Raising a lower bound with cutting planes, one fixed square at a time: 7 electrons in 6 orbitals of the ketenyl radical with its C2–C1–H angle at 85°

The ketenyl radical (C₂HO, SMILES [CH]=C=O, with its heavy atoms numbered from the left), with its C2–C1–H angle set to 85°. It lies in the xy plane. Bond lengths in Å: C1–C2 1.25; C2–O 1.18. We keep 7 electrons in 6 localized ROHF/cc-pVDZ orbitals of the doublet, and freeze the other 14. Filled in the mean field: 1 = πz(C2–O), 2 = π(C2–O), 3 = sp(C1). Half filled: 4 = pz(C1) + pz(C2) − pz(O). Empty: 5 = π*(C1–C2–O), 6 = πz*(C1–C2–O).

Let a_p and b_p remove an up and a down electron from orbital p, and E_pq = a_p†a_q + b_p†b_q. Then H = Σ h_pq E_pq + ½ Σ (pq|rs) (E_pq E_rs − δ_qr E_ps) is defined by these rounded integrals, with h_pq = h_qp and (pq|rs) = (qp|rs) = (rs|pq). Any others are set to zero. That can drop small repulsion integrals, apart from their mean field, which we add to h. With that and the rounding, this H is only a model of the active space. Energies are in millihartree.
h11 = −3146, h22 = −3178, h33 = −2372, h44 = −2549, h55 = −2503, h66 = −2374, h14 = 162, h16 = −93, h23 = 27, h25 = −155, h35 = −109, h46 = 219
(11|11) = 591, (11|22) = 572, (11|33) = 239, (11|44) = 369, (11|55) = 446, (11|66) = 429, (22|22) = 676, (22|33) = 221, (22|44) = 340, (22|55) = 460, (22|66) = 392, (33|33) = 582, (33|44) = 410, (33|55) = 358, (33|66) = 402, (44|44) = 445, (44|55) = 402, (44|66) = 442, (55|55) = 527, (55|66) = 462, (66|66) = 493
(12|12) = 26, (13|13) = 2, (14|14) = 89, (15|15) = 11, (16|16) = 85, (23|23) = 5, (24|24) = 7, (25|25) = 103, (26|26) = 8, (34|34) = 34, (35|35) = 56, (36|36) = 39, (45|45) = 9, (46|46) = 120, (56|56) = 18
(11|14) = −99, (11|16) = 39, (11|23) = 4, (11|25) = 73, (11|35) = 51, (11|46) = −125, (22|14) = −116, (22|16) = 61, (22|23) = 12, (22|25) = 125, (22|35) = 56, (22|46) = −122, (33|14) = 66, (33|16) = −12, (33|23) = 4, (33|25) = −51, (33|35) = −83, (33|46) = 116, (44|14) = 34, (44|16) = −9, (44|23) = −3, (44|25) = −19, (44|35) = −5, (44|46) = 32, (55|14) = 11, (55|16) = −40, (55|23) = −12, (55|25) = −31, (55|35) = 44, (55|46) = −56, (66|14) = 30, (66|16) = −40, (66|23) = −7, (66|25) = −29, (66|35) = 13, (66|46) = −14
(12|15) = 5, (12|24) = −11, (12|26) = 7, (12|34) = −2, (12|36) = 3, (12|45) = −9, (12|56) = 12, (13|15) = 3, (13|26) = 2, (13|34) = 7, (13|36) = 4, (13|56) = −4, (14|16) = −69, (14|23) = −11, (14|25) = −74, (14|35) = −10, (14|46) = 49, (15|24) = −7, (15|26) = 9, (15|36) = −3, (15|45) = 3, (15|56) = −6, (16|23) = 14, (16|25) = 70, (16|35) = −14, (16|46) = 8, (23|25) = 18, (23|35) = −10, (23|46) = 2, (24|26) = −6, (24|56) = −2, (25|46) = −30, (26|56) = −3, (34|36) = 32, (34|45) = −3, (34|56) = −9, (35|46) = −51, (36|45) = −8, (36|56) = −2, (45|56) = −6

E₀ is the lowest energy of this finite-basis H for 7 electrons with total spin 1/2. ⟨H⟩ is linear in the moments γ_pq = ⟨E_pq⟩ and Γ(pq|rs) = ⟨E_pq E_rs⟩ − δ_qr γ_ps, the spin-free one- and two-electron reduced density matrices (RDMs). As H is real, we can take the state to be real, with γ_pq = γ_qp and Γ(pq|rs) = Γ(rs|pq) = Γ(qp|sr). Minimizing ⟨H⟩ over all values of the moments that meet a chosen set of necessary conditions is a semidefinite program, and gives a lower bound (the variational 2-RDM method, or bootstrap).

Our operators are the excitations E_pq, the triplet excitations M_pq = √6 b_p†a_q, the singlet pairs S_pq = b_q a_p + b_p a_q, the triplet pairs T_pq = √6 a_q a_p, the hole pairs S† and T†, and c_p = √2 a_p and c†. The square roots only clear fractions. Averaging a state over all directions of its spin leaves γ and Γ unchanged, so we always do so, for trial states too. Then γ and Γ determine the averages of our operators' products, through ⟨a_p†a_q⟩ = γ_pq/2, ⟨a_p†b_r†b_s a_q⟩ = [2Γ(pq|rs) + Γ(ps|rq)]/6 and ⟨a_p†a_r†a_s a_q⟩ = [Γ(pq|rs) − Γ(ps|rq)]/6, and the same with a and b exchanged.

The N-representability conditions that we impose are:
- Sum rules, two for the number of electrons and one for the total spin: Σ γ_pp = 7, Σ_r Γ(pq|rr) = 6γ_pq and Σ Γ(pq|qp) = −12.
- The square O†O has ⟨O†O⟩ ≥ 0 for every real combination O of the operators in a chosen basis, so that their moment matrix ⟨A†B⟩ is positive semidefinite. It has a block for each type of operator, and the constant 1 counts as type E. Complete blocks give the P (S, T), Q (S†, T†) and G (E, M) conditions.

For a cubic operator O, the three-body terms cancel in the anticommutator {O†, O} = O†O + OO†, which we take as its square. So ⟨{O†, O}⟩ ≥ 0 is one more condition on the same moments (Erdahl). Cubic operators in the basis get blocks of their own, with entries ⟨{A†, B}⟩. The blocks Ec and Ma hold the products E_pq c_r (spin 1/2) and M_pq a_r (spin 3/2), and if complete they give the T2 condition. Sc and Ta hold S_pq c_r (spin 1/2) and T_pq a_r (spin 3/2), and give T1. Not all are independent, as S_pq c_r + S_qr c_p + S_rp c_q = 0.

This H is small enough to diagonalize, so we do that first. To make a trial state, we take the main kets of the exact lowest state, and optimize and round their amplitudes. This trial state, which we don't normalize, gives an upper bound. In its kets, pq creates the singlet pair a_p†b_q† + a_q†b_p†, pp creates a_p†b_p†, and a lone p creates a_p†.
ψ = 500|11 22 33 4⟩ − 36|11 33 55 4⟩ − 36|22 33 44 1⟩ − 33|22 33 66 4⟩ − 33|25 33 44 1⟩ + 30|11 22 35 6⟩ − 30|22 33 44 6⟩ + 26|11 22 44 6⟩ − 24|11 22 55 4⟩ + 20|11 22 35 4⟩ − 20|11 22 66 4⟩ + 20|22 33 46 1⟩ − 16|16 25 33 4⟩ − 12|11 25 33 4⟩ + 12|11 25 33 6⟩ − 12|22 35 44 1⟩ − 11|14 22 33 6⟩ + 9|11 22 34 5⟩ + 9|22 33 66 1⟩ − 9|33 44 55 1⟩ + 8|11 22 33 6⟩ − 8|11 22 55 6⟩ + 7|11 22 36 5⟩ − 7|25 33 44 6⟩ + 6|16 22 35 4⟩ − 6|16 33 55 4⟩ + 6|25 33 46 1⟩ + 5|11 33 55 6⟩ + 5|12 33 44 5⟩ − 5|22 33 55 4⟩ − 5|22 35 44 6⟩ − 5|25 33 66 4⟩ + 4|12 33 56 4⟩ + 4|22 44 55 1⟩ − 3|11 33 44 6⟩ − 3|11 33 66 4⟩ + 3|15 22 36 4⟩ + 3|22 33 55 1⟩ + 3|22 55 66 4⟩ + 3|23 44 55 1⟩ + 3|25 44 66 1⟩ − 2|11 44 55 6⟩ − 2|14 23 55 6⟩ + 2|22 35 66 1⟩ − 2|22 35 66 4⟩ + 2|22 44 55 6⟩ + 2|33 55 66 4⟩ + |14 22 55 6⟩ − |23 55 66 1⟩
Its energy is U ≈ −11978.992, and its correlation energy, counted from its first ket, is 57. The orbitals hold 1.95, 1.97, 1.98, 1.02, 0.05 and 0.04 electrons, each rounded separately. By the gap we mean U minus the lower bound, and by a gain or loss a rise or fall of the lower bound. We also use E₀ to judge our progress and decide when to stop.

We start with every linear and quadratic operator in the basis. The bound is then −11997.46.

Instead of enlarging the basis, we now add cutting planes: single conditions ⟨{O†, O}⟩ ≥ 0, in which O has up to 4 terms with fixed coefficients. The most violated cut on a few operators is the lowest eigenvector of their moment matrix at the minimizer. We also try 1 − θ times that matrix plus θ times the trial state's, which favours an O that nearly annihilates ψ. The eigenvectors are scaled and rounded to integers.

If the square averages to −v at the minimizer and to s in ψ, then moving the minimizer a fraction v/(v + s) of the way to ψ satisfies the cut. So its gain has the ceiling gap × v/(v + s). At each step we search the cubic operators for small sets that give a violated cut, and shortlist up to ten by cheap estimates that use ψ. We make their cuts for θ = 0, 0.5, 0.8 and 0.95, and discard any that the minimizer satisfies. We try the rest by solving again, and keep the best. Those that we show or work through are picked afterwards: the winner, and a random sample that favours cuts from the same set. Choices are made before rounding, and ties or very near ties are broken arbitrarily. Gains, losses and computed bounds follow from the rounded gaps, so a very small gain or loss shows as zero. Moments, matrix entries, weights and other diagnostics are each rounded from unrounded values, so they can disagree in the last digits, or show as zero when small. Numbers are computed in floating point unless they are called proved. Proved bounds are rounded outwards, and the windows between them come from the printed numbers, as do percentages. By the minimizer we mean the optimal moments, taken near their analytic centre if they aren't unique.

The dual solution is a certificate: it writes ⟨H⟩ as the bound plus nonnegative terms, such as weighted squares. A term's slack is its value in ψ, so the slacks add up to the gap and show where the bound, or ψ, falls short. In a tight certificate, an operator's square can therefore have a large weight only if the operator nearly annihilates ψ. A certificate's split into squares isn't unique, so squares that we quote in different places can come from different splits.

Step 1. The gap is 18.47. We try 18 cuts, and show 4.
Slack in each block or other part of the certificate, leaving out any that rounds to zero: E 9.6, M 3.6, S 1.4, S† 3.2, T† 0.7.
Terms with most slack, taking at most one from each block: the square of E46 − 0.71 E22 − 0.7 E35 + 2.31 + … with weight 118 has 4.9; the square of M66 + 0.33 M11 − 0.31 M22 − 0.25 M33 + … with weight 19 has 1.7.
The minimizer has Γ(11|33) = 3.75 (3.86 in ψ). For A = S13c6, B = S36c1, C = S15c4 and D = S26c1,
⟨{A†, A}⟩ = 4 − 2γ11 − 2γ33 − 2γ66 + 2Γ(11|33) + Γ(11|66) + 2Γ(13|31) + Γ(33|66) = −0.004
⟨{A†, B}⟩ = −2 + γ11 + γ33 + γ66 − Γ(11|33) − Γ(13|31) + Γ(16|61) − Γ(33|66) − Γ(36|63) = 0.023, ⟨{B†, B}⟩ = 4 − 2γ11 − 2γ33 − 2γ66 + Γ(11|33) + Γ(11|66) + 2Γ(33|66) + 2Γ(36|63) = −0.016
⟨{A†, C}⟩ = Γ(35|64) = −0.042, ⟨{B†, C}⟩ = −Γ(34|65) − Γ(35|64) = 0.010, ⟨{C†, C}⟩ = 4 − 2γ11 − 2γ44 − 2γ55 + Γ(11|44) + 2Γ(11|55) + 2Γ(15|51) + Γ(44|55) = 0.05
⟨{A†, D}⟩ = γ23 − Γ(11|23) − Γ(12|31) − Γ(23|66) − Γ(26|63) = 0.01, ⟨{B†, D}⟩ = −2γ23 + Γ(11|23) + 2Γ(23|66) + 2Γ(26|63) = −0.02, ⟨{C†, D}⟩ = −Γ(24|65) − Γ(25|64) = 0.014, ⟨{D†, D}⟩ = 4 − 2γ11 − 2γ22 − 2γ66 + Γ(11|22) + Γ(11|66) + 2Γ(22|66) + 2Γ(26|62) = 0.01
In ψ, these entries are 0.025; −0.003, 0.02; −0.011, 0.004, 0.04; 0.00, 0.002, 0.01, 0.05.
θ | O | ⟨{O†, O}⟩ | in ψ | ceiling | gain
0 | 2A − 2B + C − D | −0.56 | 0.22 | 13.3 | 0.97
0.95 | 2A + C − B | −0.26 | 0.12 | 12.6 | 0.59
0.5 | 3 M65a6 + M12a6 − M42a6 | −0.34 | 0.42 | 8.3 | 0.55
0.5 | 7 M61a6 − 7 M64a6 + M14a6 | −4.6 | 4.1 | 9.8 | 0.84
We keep the square of 2 S13c6 − 2 S36c1 + S15c4 − S26c1. Since S26c1 takes an electron from the nearly empty πz*(C1–C2–O), and its adjoint puts an electron into the nearly full π(C2–O), both nearly annihilate ψ, and its square averages to only 0.046 there.

Step 2. The gap is 17.50. We try 17 cuts, and show 5.
The minimizer has Γ(24|42) = −1.05 (−0.99 in ψ; coefficient 7 in ⟨H⟩, counting every term with this moment) and Γ(26|62) = −0.055 (−0.036 in ψ; coefficient 8 in ⟨H⟩). For A = E42c5, B = E62c5 and C = E65c2,
⟨{A†, A}⟩ = 2γ44 + Γ(22|55) + 2Γ(24|42) − Γ(44|55) = −0.0025
⟨{A†, B}⟩ = 2γ46 + 2Γ(24|62) − Γ(46|55) = −0.030, ⟨{B†, B}⟩ = 2γ66 + Γ(22|55) + 2Γ(26|62) − Γ(55|66) = −0.006
⟨{A†, C}⟩ = −γ46 − Γ(24|62) − Γ(45|56) = 0.012, ⟨{B†, C}⟩ = −γ66 + Γ(25|52) − Γ(26|62) − Γ(56|65) = 0.023, ⟨{C†, C}⟩ = 2γ66 + Γ(22|55) − Γ(22|66) + 2Γ(56|65) = 0.037
In ψ, these entries are 0.040; −0.0028, 0.0394; 0.00, 0.004, 0.05.
θ | O | ⟨{O†, O}⟩ | in ψ | ceiling | gain
0 | 2A + 2B − C | −0.38 | 0.33 | 9.4 | 0.53
0.8 | A + B | −0.069 | 0.074 | 8.4 | 0.36
0 | 7 M61a6 − 6 M64a6 + M14a6 | −3.5 | 3.6 | 8.6 | 0.53
0.8 | 11 S44c6 + S11c4 | −8.7 | 5.5 | 10.7 | 0.31
0 | 2 S46c3 + S44c3 + S44c5 + S66c3 | −0.40 | 0.084 | 14.5 | 0.95
We keep the square of 2 S46c3 + S44c3 + S44c5 + S66c3. Since S66c3 takes an electron from the nearly empty πz*(C1–C2–O), and its adjoint puts an electron into the nearly full sp(C1), both nearly annihilate ψ, and its square averages to only 0.069 there.

Step 3. The gap is 16.55. We try 15 cuts, and show 5.
The minimizer has Γ(22|33) = 3.74 (3.89 in ψ). For A = S23c5 and B = S35c2,
⟨{A†, A}⟩ = 4 − 2γ22 − 2γ33 − 2γ55 + 2Γ(22|33) + Γ(22|55) + 2Γ(23|32) + Γ(33|55) = −0.035
⟨{A†, B}⟩ = −2 + γ22 + γ33 + γ55 − Γ(22|33) − Γ(23|32) + Γ(25|52) − Γ(33|55) − Γ(35|53) = 0.034, ⟨{B†, B}⟩ = 4 − 2γ22 − 2γ33 − 2γ55 + Γ(22|33) + Γ(22|55) + 2Γ(33|55) + 2Γ(35|53) = 0.03
In ψ, these entries are 0.030; 0.001, 0.055.
θ | O | ⟨{O†, O}⟩ | in ψ | ceiling | gain
0 | 2A − B | −0.25 | 0.17 | 9.9 | 0.64
0.8 | A | −0.035 | 0.030 | 8.9 | 0.68
0.8 | E42c5 + E62c5 | −0.061 | 0.074 | 7.5 | 0.31
0 | 8 M64a6 − 7 M61a6 − M14a6 | −4.7 | 4.6 | 8.4 | 0.39
0.8 | 14 S44c6 + S11c4 − S33c4 | −11 | 6.8 | 10.2 | 0.19
We keep the square of S23c5.

Step 4. The gap is 15.87. We try 12 cuts, and show 5.
The minimizer has Γ(24|42) = −1.06 (−0.99 in ψ; coefficient 7 in ⟨H⟩) and Γ(55|66) = 0.06 (0.02 in ψ). For A = E42c5 and B = E62c5,
⟨{A†, A}⟩ = 2γ44 + Γ(22|55) + 2Γ(24|42) − Γ(44|55) = 0.000
⟨{A†, B}⟩ = 2γ46 + 2Γ(24|62) − Γ(46|55) = −0.027, ⟨{B†, B}⟩ = 2γ66 + Γ(22|55) + 2Γ(26|62) − Γ(55|66) = 0.001
In ψ, these entries are 0.040; −0.0028, 0.0394.
θ | O | ⟨{O†, O}⟩ | in ψ | ceiling | gain
0 | A + B | −0.053 | 0.074 | 6.6 | 0.29
0 | 2 E42c5 + 2 E62c5 − E45c2 | −0.37 | 0.31 | 8.6 | 0.44
0 | 2 E62c6 + E66c2 | −0.065 | 0.15 | 4.8 | 0.17
0.5 | 3 M22a5 + 3 M65a6 + M12a6 − M42a6 | −0.50 | 0.42 | 8.6 | 0.23
0 | 11 S44c6 + 6 S14c6 + S11c4 − S33c4 | −8.5 | 5.5 | 9.6 | 0.26
We keep the square of 2 E42c5 + 2 E62c5 − E45c2.

Step 5. The gap is 15.43. We try 20 cuts, and show 6.
The minimizer has γ44 = 1.07 (1.02 in ψ). For A = S44c6, B = S14c6, C = S11c4 and D = S33c4,
⟨{A†, A}⟩ = 8 − 8γ44 − 4γ66 + 4Γ(44|44) + 4Γ(44|66) = −0.0075
⟨{A†, B}⟩ = −4γ14 + 4Γ(14|44) + 2Γ(14|66) = −0.0147, ⟨{B†, B}⟩ = 4 − 2γ11 − 2γ44 − 2γ66 + 2Γ(11|44) + Γ(11|66) + 2Γ(14|41) + Γ(44|66) = 0.01114
⟨{A†, C}⟩ = −4Γ(14|16) = −0.31, ⟨{B†, C}⟩ = 2γ16 − 2Γ(11|16) + 2Γ(14|46) = −0.196, ⟨{C†, C}⟩ = 8 − 8γ11 − 4γ44 + 4Γ(11|11) + 4Γ(11|44) = 4.09
⟨{A†, D}⟩ = −4Γ(34|36) = 0.25, ⟨{B†, D}⟩ = −2Γ(13|63) = −0.01, ⟨{C†, D}⟩ = 4Γ(13|13) = 0.01, ⟨{D†, D}⟩ = 8 − 8γ33 − 4γ44 + 4Γ(33|33) + 4Γ(33|44) = 3.85
In ψ, these entries are 0.056; 0.011, 0.0252; −0.234, −0.173, 3.85; 0.20, −0.01, 0, 4.02.
θ | O | ⟨{O†, O}⟩ | in ψ | ceiling | gain
0 | 11A + 5B + C − D | −8.5 | 5.3 | 9.5 | 0.21
0.5 | 13A + 7B + C − D | −13 | 7.0 | 10.0 | 0.23
0.8 | 17B + 14A + 2C − D | −22 | 13 | 9.7 | 0.33
0.95 | 16B + C + A | −0.43 | 4.7 | 1.29 | 0.00
0.5 | 10 M61a6 + 4 M41a6 + M14a6 | −3.0 | 5.4 | 5.5 | 0.12
0.8 | 9 M61a6 − 8 M64a6 + M14a6 | −5.2 | 5.5 | 7.5 | 0.19
We keep the square of 17 S14c6 + 14 S44c6 + 2 S11c4 − S33c4.

Step 6. The gap is 15.10. We try 21 cuts, and show 6.
The minimizer has Γ(66|66) = 0.046 (0.013 in ψ) and Γ(36|63) = −0.041 (−0.033 in ψ; coefficient 39 in ⟨H⟩). For A = E63c6, B = E66c3 and C = E65c4,
⟨{A†, A}⟩ = 2γ66 + Γ(33|66) + 2Γ(36|63) − Γ(66|66) = 0.041
⟨{A†, B}⟩ = −γ66 − Γ(66|66) = −0.1033, ⟨{B†, B}⟩ = 2γ66 + 2Γ(66|66) = 0.207
⟨{A†, C}⟩ = Γ(35|64) = −0.031, ⟨{B†, C}⟩ = Γ(34|65) = 0.023, ⟨{C†, C}⟩ = 2γ66 + Γ(44|55) − Γ(44|66) + 2Γ(56|65) = 0.08
In ψ, these entries are 0.0632; −0.0525, 0.105; −0.011, 0.007, 0.084.
θ | O | ⟨{O†, O}⟩ | in ψ | ceiling | gain
0 | 4A + 2B + C | −0.24 | 0.62 | 4.2 | 0.06
0.8 | 3A + 2B | −0.043 | 0.36 | 1.61 | 0.01
0 | 3 M61a6 − 2 M11a6 + 2 M41a6 − M21a2 | −0.39 | 0.58 | 6.1 | 0.06
0 | 3 M54a6 − 2 M21a4 + 2 M51a6 + M63a6 | −0.37 | 0.66 | 5.4 | 0.13
0 | S14c6 − S23c6 − S33c6 − S35c4 | −0.089 | 0.17 | 5.2 | 0.08
0 | 4 T23a5 − T24a6 | −0.25 | 0.081 | 11.4 | 0.04
We keep the square of 3 M54a6 − 2 M21a4 + 2 M51a6 + M63a6.

Step 7. The gap is 14.97. We try 16 cuts, and show 6.
The minimizer has Γ(11|33) = 3.79 (3.86 in ψ) and γ66 = 0.059 (0.040 in ψ). For A = S36c1 and B = S34c6,
⟨{A†, A}⟩ = 4 − 2γ11 − 2γ33 − 2γ66 + Γ(11|33) + Γ(11|66) + 2Γ(33|66) + 2Γ(36|63) = −0.0097
⟨{A†, B}⟩ = γ14 − Γ(13|34) − Γ(14|33) + Γ(16|64) = −0.0127, ⟨{B†, B}⟩ = 4 − 2γ33 − 2γ44 − 2γ66 + 2Γ(33|44) + Γ(33|66) + 2Γ(34|43) + Γ(44|66) = 0.0403
In ψ, these entries are 0.020; −0.009, 0.040.
θ | O | ⟨{O†, O}⟩ | in ψ | ceiling | gain
0 | 3A + B | −0.12 | 0.17 | 6.2 | 0.05
0.8 | 2A + B | −0.049 | 0.084 | 5.5 | 0.04
0.5 | 3 E62c5 − 2 E65c2 + E13c2 | −0.29 | 0.51 | 5.4 | 0.05
0 | 5 S66c1 − 3 S46c1 + 2 S35c1 + 2 S44c1 | −0.95 | 1.8 | 5.2 | 0.08
0.5 | 4 S36c1 − S46c3 | −0.19 | 0.31 | 5.7 | 0.04
0.5 | 2 T13a5 + 2 T23a6 − 2 T24a5 + T12a5 | −0.20 | 0.13 | 9.1 | 0.10
We keep the square of 2 T13a5 + 2 T23a6 − 2 T24a5 + T12a5.

Step 8. The gap is 14.87. We try 18 cuts, and show 7.
The minimizer has Γ(22|33) = 3.82 (3.89 in ψ). For A = S23c5 and B = S33c2,
⟨{A†, A}⟩ = 4 − 2γ22 − 2γ33 − 2γ55 + 2Γ(22|33) + Γ(22|55) + 2Γ(23|32) + Γ(33|55) = 0
⟨{A†, B}⟩ = 2γ35 + 2Γ(23|52) − 2Γ(33|35) = −0.183, ⟨{B†, B}⟩ = 8 − 4γ22 − 8γ33 + 4Γ(22|33) + 4Γ(33|33) = 7.55
In ψ, these entries are 0.030; −0.13, 7.75.
θ | O | ⟨{O†, O}⟩ | in ψ | ceiling | gain
0 | 34A + B | −4.9 | 34 | 1.87 | 0.08
0.5 | 32A + B | −4.2 | 30 | 1.83 | 0.08
0.5 | 7 M22a5 + 3 M65a6 − M42a6 | −0.21 | 0.52 | 4.3 | 0.01
0.5 | 4 S23c5 + S33c5 − S35c2 | −0.17 | 0.60 | 3.3 | 0.04
0 | S14c6 − S23c6 − S33c6 − S35c4 | −0.063 | 0.17 | 4.0 | 0.05
0 | 12 S26c1 − S56c4 | −1.3 | 5.2 | 3.0 | 0.02
0.5 | 4 T14a6 − T13a5 | −0.21 | 0.25 | 6.8 | 0.07
We keep the square of 34 S23c5 + S33c2.

With 8 cuts, the bound is −11993.78 and the gap is 14.79. We stop here, because our limited search finds no candidate that gains much, though a wider one might. These are the cuts' weights in the final certificate, and what each is now worth:
step | gain when added | weight now | loss if removed now
1 | 0.97 | 3.0 | 1.62
2 | 0.95 | 3.7 | 0.74
3 | 0.68 | 0 | 0.00
4 | 0.44 | 1.8 | 0.43
5 | 0.33 | 0.017 | 0.15
6 | 0.13 | 0.81 | 0.19
7 | 0.10 | 1.0 | 0.10
8 | 0.08 | 0.020 | 0.08
Putting the cuts' terms into the basis instead (25 more operators), so that the solver can choose the coefficients, leaves a gap of 14.31.

For comparison, we can always take the most violated cut that we find, with θ = 0. To offset the factors √6, we divide the violations in blocks Ma and Ta by 1.5 before comparing them. That gives these cuts and gaps: 10 S44c6 + S11c4 − S33c4 → 18.28; 2 S13c6 − 2 S36c1 + S15c4 → 17.38; S36c4 − S44c3 − S46c3 − S66c3 → 16.96; 2 E42c5 + 2 E62c5 − E45c2 → 16.37; 2 S23c5 − S35c2 → 15.95; 2 S26c1 + 2 S36c1 + S45c1 → 15.67; 4 S66c1 − 3 S46c1 + 2 S44c1 + S35c1 → 15.55; 4 S23c5 − 2 S55c2 + S55c3 → 15.27. After as many cuts, the search above had 14.79.

Completing every cubic block would leave a gap of 5.38.

The sum-of-squares certificate for the conditions that we chose, rounded to rational numbers and verified in exact arithmetic, proves E₀ ≥ −11993.78.

With the trial state, we have proved −11993.78 ≤ E₀ ≤ −11978.99, a window of 14.79, or 26% of ψ's correlation energy. Our earlier diagonalization gave E₀ ≈ −11979.35, so the lower bound is off by 14.43 and the upper by 0.36.